Young-diagram inequalities for an SU(3) strip with two sites and one pentagon per cell

For each n ∈ ℤ, the sites aₙ and bₙ have three states (colours), P swaps two sites, and

H = Σₙ [P(aₙ, bₙ) + P(aₙ, aₙ₊₁) + P(bₙ, bₙ₊₂)].

Bound the ground-state energy per cell, e, in exact rationals.

Bounds and percentage ranges are rounded outwards (lower ends down, upper ends up), but values after ≈ are rounded to the nearest. The gap and percentages come from the printed bounds.

Averaged over n, let x = ⟨P(aₙ, bₙ)⟩, y = ⟨P(aₙ, aₙ₊₁)⟩ and z = ⟨P(bₙ, bₙ₊₂)⟩, so that e = x + y + z. A block here is two groups of sites, with one coupling inside each and one between them. The sum P(A) of all swaps in a group equals Σ(column − row) over the boxes of its Young diagram, which has at most three rows and is written by row lengths. The swaps across are P(A; B) = P(A ∪ B) − P(A) − P(B), and α⊗β → γ gives the diagrams of A, B and A ∪ B. A block's lowest level, averaged over its images under the lattice's symmetries, is a linear inequality on the means, and a linear program combines these.

Single bonds give x ≥ −1, y ≥ −1 and z ≥ −1, so e ≥ −1 − 1 − 1 = −3. Such blocks of three gain nothing in x, y and z alone.

Blocks of four sites:
- P(a₁, b₂, a₃; a₂) is least for [21]⊗[1] → [211], at −2 − 0 = −2, so x + 2y ≥ −2 (the last optimum had −3).
- P(b₁, a₃, b₅; b₃) is least for [21]⊗[1] → [211], at −2 − 0 = −2, so x + 2z ≥ −2 (was −3).
Then e = (1/2)(x + 2y) + (1/2)(x + 2z) ≥ −1 − 1 = −2. An optimal point is x = 0, y = −1, z = −1. Such blocks of five or six gain nothing in x, y and z alone.

Bring in the uncoupled p = ⟨P(aₙ, bₙ₊₁) + P(bₙ, aₙ₊₁)⟩/2, q = ⟨P(aₙ, bₙ₊₂) + P(bₙ, aₙ₊₂)⟩/2 and r = ⟨P(aₙ, aₙ₊₂)⟩, which must cancel in the end:
- P(a₁, b₁, a₄; a₂, a₃, b₃) + 2P(a₂, a₃, b₃) is least for [111]⊗[111] → [222], at (−3 + 3 + 3) + 2×(−3) = −3, tied with four others, so 2x + 4y + z + 4p + 2q + 2r ≥ −3.
- 3P(a₁, b₂, a₃; a₂) − P(a₁, b₂, a₃) is least for [21]⊗[1] → [211], at 3(−2 − 0) − 0 = −6, tied with [3]⊗[1] → [31], so 3x + 6y − 2p − r ≥ −6.
- P(a₁, a₂, b₃, a₄, a₅; a₃) is least for [32]⊗[1] → [321], at 0 − 2 = −2, tied with [41]⊗[1] → [411], so x + 2y + 2r ≥ −2.
- 2P(b₁, a₃; b₃) − P(b₁, a₃) is least for [11]⊗[1] → [111], at 2(−3 + 1) − (−1) = −3, tied with [2]⊗[1] → [21], so 2x + 2z − q ≥ −3.
- 2P(a₁, a₃; a₂) − P(a₁, a₃) is least for [11]⊗[1] → [111], at 2(−3 + 1) − (−1) = −3, tied with [2]⊗[1] → [21], so 4y − r ≥ −3.
Then e = (4/79)(2x + 4y + z + 4p + 2q + 2r) + (8/79)(3x + 6y − 2p − r) + (3/158)(x + 2y + 2r) + (59/158)(x + 2z) + (8/79)(2x + 2z − q) + (3/79)(4y − r) ≥ −12/79 − 48/79 − 3/79 − 59/79 − 24/79 − 9/79 = −155/79 ≈ −1.9620. An optimal point is x = −32/79, y = −60/79, z = −63/79, p = 21/158, q = 47/79, r = −3/79.

Bring in the uncoupled t = ⟨P(bₙ, bₙ₊₄)⟩, which must cancel in the end:
- P(b₁, a₄, a₅; a₃, b₃, b₅) + 2P(a₃, b₃, b₅) is least for [111]⊗[111] → [222], at (−3 + 3 + 3) + 2×(−3) = −3, tied with four others, so 3x + y + 3z + 2p + 4q + r + t ≥ −3.
- 3P(b₁, a₃, b₅; b₃) − P(b₁, a₃, b₅) is least for [21]⊗[1] → [211], at 3(−2 − 0) − 0 = −6, tied with [3]⊗[1] → [31], so 3x + 6z − 2q − t ≥ −6.
- P(b₁, b₃, a₅; b₅) is least for [21]⊗[1] → [211], at −2 − 0 = −2, so x + z + t ≥ −2.
Then e = (21/680)(2x + 4y + z + 4p + 2q + 2r) + (4/85)(3x + y + 3z + 2p + 4q + r + t) + (37/340)(3x + 6y − 2p − r) + (3/170)(x + 2y + 2r) + (1/8)(3x + 6z − 2q − t) + (53/680)(x + z + t) + (3/85)(4y − r) ≥ −63/680 − 12/85 − 111/170 − 3/85 − 3/4 − 53/340 − 9/85 = −263/136 ≈ −1.9338. An optimal point is x = −6/17, y = −13/17, z = −111/136, p = 7/34, q = 7/16, r = −1/17, t = −113/136.

All two-group blocks of up to six among nine consecutive sites (ordered a₁, b₁, a₂, …), with 13 unknowns, give e ≥ −1.8989 from 13 inequalities, a separate certificate that is not printed. The uncoupled p, q, r and t were picked with hindsight, by trying subsets of the means in this program's certificate.

From above, take products of antisymmetrized blocks. A swap is −1 inside one, and between blocks its mean is the chance of equal colours. Periods of 1, 2, 3 and 4 cells were searched.
- Single sites, repeated every three cells: give colour 1 to a₁, b₃, colour 2 to b₁, a₂ and colour 3 to b₂, a₃. Then x = 0, y = 0 and z = 0, so e ≤ 0.
- Pairs, repeated every three cells: antisymmetrize b₁b₃ in colours {1, 2} and a₂a₃ in colours {1, 2}; give colour 3 to a₁, b₂. Then x = (2×0 + 1/2)/3 = 1/6, y = (2×0 − 1)/3 = −1/3 and z = (−1 + 2×0)/3 = −1/3, so e ≤ −1/2 = −0.5.
- Up to three sites, repeated every three cells: antisymmetrize a₁a₂b₂ in a singlet and b₁a₃b₃ in a singlet. Then x = (1/3 − 2×1)/3 = −5/9, y = (−1 + 2×1/3)/3 = −1/9 and z = (−1 + 2×1/3)/3 = −1/9, so e ≤ −7/9 ≈ −0.7778.

Numerically, weighted clusters of 9 sites certify e ≥ −1.759 (0.7 s), and a matrix-product state of bond dimension 32 certifies e ≤ −1.371 (4 s). The gap between the rational bounds −1.8989 (from all two-group blocks) and −7/9 is 1.12, about 47% of the best upper bound's depth below the infinite-temperature energy of 1. By the numerical bounds, the rational lower bound's own error is 12 to 48% of that gap.

The matrix-product state has x = −0.560, y = −0.472, z = −0.340, p = 0.240, q = 0.352, r = 0.310 and t = 0.304 (uncertified).

With coupling J on the z bonds, e = x + y + Jz. Leaving out the uncoupled pairs, the inequalities above give:

J | optimal x, y, z | e ≥
0 to 1 | −1, −1/2, −1/2 | −3/2 − (1/2)J
1 to 4 | 0, −1, −1 | −1 − J